Stretching zero-point energy of BrSO

Consider the 2 bonds of BrSO, leaving out all other motion: 1 is S–Br (2.262 Å, a = 1.4 Å⁻¹); 2 is O–S (1.470 Å, a = 2.19 Å⁻¹). With Δrᵢ a bond's extension and aᵢ its Morse parameter, let xᵢ = aᵢΔrᵢ ∈ ℝ, pᵢ = −i∂/∂xᵢ and yᵢ = 1 − exp(−xᵢ). Wilson's kinetic matrix and B3LYP/def2-TZVPP force constants, rounded and without couplings under 0.4%, give symmetric matrices g and f. In cm⁻¹, H = p·gp + y·fy, with

p·gp = 1.45p₁² + 7.58p₂² − 1.1p₁p₂,
y·fy = 21500y₁² + 45700y₂² + 5600y₁y₂.

Bound its lowest eigenvalue E. All claims are about this model, not about experiment.

Bounds, including any figure marked "at least" or "at most", are rounded outwards (lower ones down, upper ones up); within lower bounds, ε and d·η/2 are rounded up, and the bonds' energies down, while the full N is shrunk slightly. The percentages below come from the printed numbers.

Uncoupled, each bond would be a Morse oscillator with energy √(gᵢᵢfᵢᵢ) − gᵢᵢ/4, in all 176.202 + 586.668 = 762.870. Since |2gᵢⱼpᵢpⱼ| ≤ ε(gᵢᵢpᵢ² + gⱼⱼpⱼ²) for ε = |gᵢⱼ|/√(gᵢᵢgⱼⱼ), and likewise for f, paying for the cross terms leaves the shares (0.834, 0.834) of the gᵢᵢ and (0.91, 0.91) of the fᵢᵢ. So E ≥ 153.51 + 511.15 = 664.66, and with one quantum in bond 1 the next level is at least 969.88.

Completing a square with any vector field F(x) gives p·gp ≥ div F − F·g⁻¹F. Take F = N(y − η) for a matrix N with diagonal d, so that div F = Σdᵢ(1 − yᵢ), and put η = f⁻¹d/2. What remains is a quadratic form, and

E ≥ tr N − d·η/2 whenever f − Nᵀg⁻¹N ⪰ 0.

For N = diag(162.8, 571) that matrix has the pivots 2700, 14.6, and E ≥ 733.8 − 1.98. The choice N = √(gf) makes the matrix vanish. Its trace is half the sum of the harmonic frequencies 347.9, 1173.4, which before their rounding is at least 760.6839. It has d = (173.14, 587.54) and η = (0.00321, 0.00623), whose unrounded values give d·η/2 ≤ 2.1090. A rounded version that passes the test exactly is N = [173.13, −27.7; 12.36, 587.53], which gives 758.551.

From above, take the product of exp(−bᵢ(1 − mᵢ)xᵢ + bᵢyᵢ), with b = (121.8, 77.65) and means ⟨y⟩ = m = (0.00329, 0.00624). Its energy is 380.47 (kinetic) + 380.40 (variances) + 2.13 (m·fm). Ritz's method multiplies it by polynomials in y. Each distance below is to the best opposite bound, 758.58091 or 758.58110, relative to the anharmonic correction 2.1090.

method | bound | distance | time
N diagonal | ≥ 731.82 | 1270% | 20 ms
N full (4 entries) | ≥ 758.5749 | 0.29% | 2 ms
degree 0 (1 function) | ≤ 763.1 | 214% | 10 ms
degree 2 (6 functions) | ≤ 758.629 | 2.3% | 10 ms
degree 4 (15 functions) | ≤ 758.58178 | 0.041% | 10 ms
degree 6 (28 functions) | ≤ 758.58110 | 0.0090% | 10 ms

Temple's inequality, with the variance 0.03810 at degree 6 and the next level's bound 969.88, gives E ≥ 758.58091. That beats the full N. So 758.58091 ≤ E ≤ 758.58110 for BrSO, and the uncoupled value is too high by at least 4.2.

Relative to the diagonal, bonds 1 and 2 are coupled by −0.166 in g and 0.089 in f, and their y's have correlation −0.108 in the Ritz state. Ignoring it costs at most 27 from below (N diagonal) and at most 4.6 from above (a product).

Gaps and ratios use the printed bounds unless stated. Intermediate decimals and uncertified values are each rounded from full precision. The final lower bound is from Temple's inequality. The rounded N that is printed proves less.